The Hartree–Fock weight in krypton difluoride, from energy moments

Krypton difluoride, KrF₂, is linear, in the order F–Kr–F along z. It has F–Kr = 1.91 Å. Ĥ is the Coulomb Hamiltonian of 10 electrons (44 more are frozen) in 10 orbitals: 2πg⁴ 4πu⁴ 8σg² of Hartree–Fock (RHF) in cc-pVDZ, and the span of their 5 most occupied MP2 natural virtuals. Its rounded integrals define a finite-basis problem, not the continuum one. Energies are in mEh, with totals counted from E(RHF) = −2950.573 Eh. The Fock levels are 2πg −632 (100% on F), 4πu −571 (60% on F), 8σg −515 (97% on F), 6σu 96, 3πg 1189 and 5πu 1432. Percentages are uncertified weights of orbitals on sets of like atoms and, below, of vectors in excitations i → a of the RHF determinant (only the largest are listed).

ψ is the lowest of 2584 ¹Ag states (in D₂h), with energy E₀. Bound w = |⟨Φ|ψ⟩|², for the RHF determinant Φ, from its Lanczos coefficients a_k (diagonal) and b_k, which encode its energy moments, and a sharp floor under the second level. Bounds are rounded outwards. Widths are taken from the printed bounds; other table entries, intermediate steps and diagnostics use unrounded values.

As exceptions, (V/D)², the share of the variance and the share of the slack come from the printed numbers.

The second ¹Ag level (71% 4πu² → 6σu²), rounded down, is β = 430. A verified Cholesky factorization of Ĥ − β plus a rank-one term proves that only ψ lies below it (this step needs the whole matrix, and is not timed below). So w is Φ's whole weight below 430. These are the heaviest excitations in ψ, each with the norm V and mean energy D of its part of ĤΦ, and the first-order weight (V/D)² (all uncertified):
excitation | coupling V | energy D | (V/D)² | weight in ψ
8σg² → 6σu² | 182 | 757 | 0.058 | 0.033
2πg 4πu → 3πg 5πu | 283 | 3795 | 0.0056 | 0.0062
4πu 8σg → 6σu 3πg | 224 | 2112 | 0.011 | 0.0062
2πg 8σg → 6σu 5πu | 225 | 2461 | 0.0084 | 0.0042
2πg² → 3πg² | 170 | 3257 | 0.0027 | 0.0026

Their V² make up 79% of the variance, b₁² = 554.62². With a₁ = 0, Cantelli's inequality gives w ≥ 430²/(430² + 554.62²) ≈ 0.375. Next, a₂ = 3065.17, so the Ritz values are 1532.585 ∓ √(1532.585² + 554.62²) = −97.27 and 3162.44. As E₀ is below the first, averaging (Ĥ − 3162.44)² in Φ gives w ≤ (554.62² + 3162.44²)/3259.71² ≈ 0.971 (Gauss). For the other side, the pivots of the Lanczos matrix minus β start from d₁ = −430, with d₂ = 3065.17 − 430 + 554.62²/430 = 3350.5. Closing the chain with a* = β + b₂²/d₂ = 430 + 1118.56²/3350.5 = 803.4 makes β an eigenvalue, with the levels −159.7, 430 and 3598.3 (Gauss–Radau) and the lowest eigenvector (1, −0.2880, 0.3345). No spectrum with these moments has less weight below β (Chebyshev–Markov–Stieltjes), so w ≥ 1/(1 + 0.2880² + 0.3345²) ≈ 0.836.

Repeating this for 10 steps (33 ms to find a_k and b_k), the lowest levels also enclose E₀ (Lehmann, Ritz). The last column uses the uncertified w = 0.94198:
k | a_k | b_k | d_k | a* | E₀ ≥ | E₀ ≤ | w ≥ | w ≤ | width/(1 − w)
1 | 0 | 555 | −430 | −285 | −715.4 | 0 | 0.375 | 1 | 11
2 | 3065 | 1119 | 3351 | 803 | −159.8 | −97.2 | 0.836 | 0.971 | 2.3
3 | 3963 | 2410 | 3160 | 2268 | −126.2 | −107.3 | 0.910 | 0.962 | 0.90
4 | 4428 | 2383 | 2161 | 3058 | −120.5 | −112.6 | 0.925 | 0.953 | 0.48
5 | 6320 | 2923 | 3262 | 3050 | −118.1 | −114.8 | 0.933 | 0.948 | 0.26
6 | 5958 | 2945 | 2908 | 3413 | −117.3 | −115.8 | 0.9371 | 0.9440 | 0.12
7 | 7753 | 2897 | 4340 | 2364 | −116.70 | −116.20 | 0.9397 | 0.9426 | 0.050
8 | 7641 | 2863 | 5277 | 1983 | −116.42 | −116.28 | 0.94133 | 0.94216 | 0.014
9 | 7028 | 3640 | 5045 | 3057 | −116.351 | −116.305 | 0.94176 | 0.94207 | 0.0053
10 | 7045 | 3403 | 3988 | 3334 | −116.333 | −116.313 | 0.94189 | 0.94203 | 0.0024

At k = 3, 62% of the slack is in the lower bound, whose spectrum puts 0.061 at 430. The true second level has no weight, and the heaviest excited levels have 0.023 at 661 (88% 8σg² → 6σu²), 0.0091 at 2180 (47% 2πg 8σg → 6σu 5πu) and 0.0048 at 3222 (34% 2πg 4πu → 3πg 5πu), uncertified. Lowering β to 157 or −7 would leave w ≥ 0.800 or 0.413. Knowing E₀ = −116.32 would give Eckart's w ≥ 430/546.32 ≈ 0.787, and Gordon's w ≤ 1/(1 + (116.32/554.62)²) ≈ 0.958, and then [0.925, 0.949] at k = 2, [0.9357, 0.9439] at k = 3 and [0.9392, 0.9427] at k = 4.

Varying F–Kr, with new orbitals each time:
F–Kr | b₁ | a₂ | b₂ | β | w ≥ (Cantelli) | w at k = 2 | w later | heaviest excitation
1.70 Å | 522 | 3112 | 1004 | 840 | 0.721 | [0.934, 0.975] | [0.9618, 0.9662] at k = 4 | 1.1% 8σg² → 6σu²
1.91 Å | 555 | 3065 | 1119 | 430 | 0.375 | [0.836, 0.971] | [0.9397, 0.9426] at k = 7 | 3.3% 8σg² → 6σu²
2.20 Å | 596 | 3033 | 1301 | 52 | 0.007 | [0.282, 0.966] | [0.8465, 0.8503] at k = 10 | 13% 8σg² → 6σu²

So w falls at each step from 1.70 Å to 2.20 Å.